Smearing bounds for an electron gas in three bands

Point charges Z fill space on a rigid background of charge density −3/(4πr_s³), with Coulomb forces, in Hartree units. We bound the ground-state energy per particle, ε, at r_s = 0.2, 1, 10 and 40.

Species | Fixed share | Z | Principal masses | Statistics
A | 0.4 | 1 | 1, 1, 5 | Fermi, two flavours
B | 0.5 | 1 | 3 | Fermi, two flavours
C | 0.1 | 1 | 4 | Fermi, two flavours

Bounds are rounded outwards (lower ones down, upper ones up) unless marked ≈, and each species' trial energy is rounded up. Gaps come from the printed numbers.

Following Lieb and Narnhofer, smear each charge over a radius R, with a share Q(y) of it within yR. By Newton's theorem that lowers the repulsion, and with the self-energies Z²α/R added the electrostatic energy is positive. Here α = (1 + ∫₀¹Q²/y² dy)/2. The background costs ZβR²/(2r_s³) more, with β = ∫₀¹y² dQ. The best R = r_s∛(Zα/β) bounds the potential energy by −cZ^(5/3)/r_s, where c = (3/2)∛(α²β).

(a) The density ∝ y(1 + 5y)(1 − y⁶) has Q = (55/153)y⁴ + (220/153)y⁵ − (22/153)y¹⁰ − (100/153)y¹¹, so Q²/y² = (3025/23409)y⁶ + (24200/23409)y⁷ + (48400/23409)y⁸ − (2420/23409)y¹² − (20680/23409)y¹³ − (44000/23409)y¹⁴ + (484/23409)y¹⁸ + (4400/23409)y¹⁹ + (10000/23409)y²⁰. Then 2α = 1 + 3025/163863 + 3025/23409 + 48400/210681 − 2420/304317 − 10340/163863 − 8800/70227 + 484/444771 + 220/23409 + 10000/491589 = 441449305/364267449, and β = 110/459 + 1100/1071 − 55/459 − 1100/1989 = 24805/41769. So ∛(α/β) = 1.007 and c ≤ 0.9029.

(b) The density ∝ y³(1 + 5y)(1 − y)² has Q = (84/13)y⁶ + (216/13)y⁷ − (567/13)y⁸ + (280/13)y⁹, so Q²/y² = (7056/169)y¹⁰ + (36288/169)y¹¹ − (48600/169)y¹² − (197904/169)y¹³ + (442449/169)y¹⁴ − (317520/169)y¹⁵ + (78400/169)y¹⁶. Then 2α = 1 + 7056/1859 + 3024/169 − 48600/2197 − 14136/169 + 147483/845 − 19845/169 + 78400/2873 = 2714913/2054195, and β = 63/13 + 168/13 − 2268/65 + 2520/143 = 357/715. So ∛(α/β) = 1.098 and c ≤ 0.9029.

(c) The density ∝ y(1 + 4y³)(1 − y³) has Q = (35/39)y⁴ + (20/13)y⁷ − (56/39)y¹⁰, so Q²/y² = (1225/1521)y⁶ + (1400/507)y⁹ − (320/1521)y¹² − (2240/507)y¹⁵ + (3136/1521)y¹⁸. Then 2α = 1 + 175/1521 + 140/507 − 320/19773 − 140/507 + 3136/28899 = 50400/41743, and β = 70/117 + 140/117 − 140/117 = 70/117. So ∛(α/β) = 1.003 and c ≤ 0.9029.

The uniform ball has α = β = 3/5 and c = 9/10, the best of these. Ideal Fermi seas, with the masses' geometric mean, bound the kinetic energy by (0.4 × 0.35080 + 0.5 × 0.23203 + 0.1 × 0.059514)/r_s² ≈ 0.26229/r_s². From above, fermions take the best of a Fermi sea, a polarized one and a polarized determinant of Gaussians on a bcc lattice. The species are either mixed but independent, or apart in neutral domains, and the table has each one's energy per particle.

r_s | 0.2 | 1 | 10 | 40
ε ≥, (a) | 2.042 | −0.6407 | −0.08767 | −0.02241
ε ≥, (b) | 2.042 | −0.6407 | −0.08767 | −0.02241
ε ≥, (c) | 2.042 | −0.6407 | −0.08767 | −0.02241
ε ≥, uniform balls | 2.057 | −0.6378 | −0.08738 | −0.02234
A mixed | 7.173 (sea) | 0.0313 (sea) | −0.04037 (crystal) | −0.01328 (crystal)
B mixed | 3.983 (sea) | −0.1316 (sea) | −0.05171 (crystal) | −0.01535 (crystal)
C mixed | 0.425 (sea) | −0.1798 (crystal) | −0.03408 (crystal) | −0.00945 (crystal)
ε ≤, mixed | 4.904 | −0.0712 | −0.04541 | −0.01393
A apart | 13.986 (sea) | 0.2125 (sea) | −0.04912 (crystal) | −0.01730 (crystal)
B apart | 6.918 (sea) | −0.0898 (sea) | −0.06223 (crystal) | −0.01897 (crystal)
C apart | 4.616 (sea) | −0.1819 (sea) | −0.06586 (crystal) | −0.01942 (crystal)
ε ≤, apart | 9.515 | 0.0220 | −0.05734 | −0.01834
best gap/(0.9/r_s) | 63% | 63% | 33% | 18%

With each species in its own neutral domain, the kinetic bound becomes 0.47025/r_s², so ε ≥ 7.256 at r_s = 0.2. That exceeds the upper bound, so there they don't separate in that way.